Relaxation rate of a birth–death process with inflow

A count n = 0, 1, 2, … rises by one at rate b(n) = 16 (inflow) and falls by one at rate d(n) = 0.5n(n + 5) + 6n²/(n² + 25) (recombination with an excess partner + sigmoidal predation). Bound the generator's gap Δ, with no cut-off on n.

Bounds are rounded outwards (lower ones down, upper ones up), and the constant B in Hardy's inequality is rounded up. Percentages come from the printed bounds.

For any observable f, the differences f(n+1) − f(n) decay under a tridiagonal matrix whose row n is −d(n), a(n) = b(n) + d(n+1), −b(n+1). Constants drop out, so its lowest level is Δ. A positive trial vector with successive ratios v(n) gives Chen's Barta-type bound Δ ≥ inf κ(n), κ = a(n) − d(n)/v(n−1) − b(n+1)v(n).
With v = 1, κ = (n⁵ + 5n⁴ + 57n³ + 203n² + 1100n + 2100)/[(n² + 25)(n² + 2n + 26)], and runs 42/13, 4.60, 5.76, 6.75, 314/41, 521/61, …. Its least value is at n = 0, so Δ ≥ 42/13.

From π(n+1)/π(n) = b(n)/d(n+1), the equilibrium π runs 0.022, 0.107, 0.219, 0.258, 0.203, 0.116, 0.051, 0.018, 0.0050, …, with median 3. Hardy's inequality gives Δ ≥ 1/(4B), where B is the largest product of a tail's probability and the resistance Σ1/(πb) between it and the median. From the unrounded π, the largest on each side are 0.129 × 0.868 for n ≤ 1 and 0.191 × 0.550 for n ≥ 5. So Δ ≥ 1/(4 × 0.112) ≥ 2.23.

To force κ ≥ x, take p(n) = b(n+1)v(n) from the pivots p(n) = a(n) − x − b(n)d(n)/p(n−1):
n | b | d | a | p at x = 6.4, rounded down | at 6.6, up
0 | 16 | 0 | 250/13 | 12.8 | 12.7
1 | 16 | 42/13 | 691/29 | 13.3 | 13.2
2 | 16 | 227/29 | 503/17 | 13.7 | 13.6
3 | 16 | 231/17 | 1490/41 | 14 | 13.8
4 | 16 | 834/41 | 44 | 14.3 | 13.9
5 | 16 | 28 | 3205/61 | 14.8 | 13.8
6 | 16 | 2229/61 | 2293/37 | 16 | 13.1
7 | 16 | 1701/37 | 6436/89 | – | 9.57
8 | 16 | 5012/89 | 4430/53 | – | −17.1
As p(6) ≥ b(7), continue with v = 1. Then κ(7 + j) − 6.4 ≥ (5j⁵ + 168j⁴ + 2475j³ + 19116j² + 78170j + 129798)/[5(j² + 16j + 89)(j² + 14j + 74)] ≥ 0, so Δ ≥ 6.4. The pivot −17.1 shows that a finite block has a level at or below 6.6, so Δ ≤ 6.6.

The same two tests, with x optimized:
pivots kept | tail v | Δ ≥ | Δ ≤ | width over the best upper bound | seconds
2 | 1 | 4.35 | 14.0 | 148% | 0.2
4 | 1 | 5.80 | 8.95 | 48% | 0.2
6 | 1 | 6.38 | 7.04 | 10% | 0.2
7 | 1 | 6.465 | 6.71 | 3.8% | 0.2
9 | 1 | 6.5027 | 6.520 | 0.27% | 0.2
11 | 1 | 6.50482 | 6.50542 | 0.0092% | 0.2
13 | 1 | 6.50488 | 6.50490 | <0.001% | 0.2

So 6.50488 ≤ Δ ≤ 6.50490, a width of under 0.001% of the upper bound. Hardy reaches 34% of that bound, and v = 1 reaches 50%. The test function n has ⟨b⟩/Var n ≈ 16.00/2.395, about 1.03 times that bound (uncertified).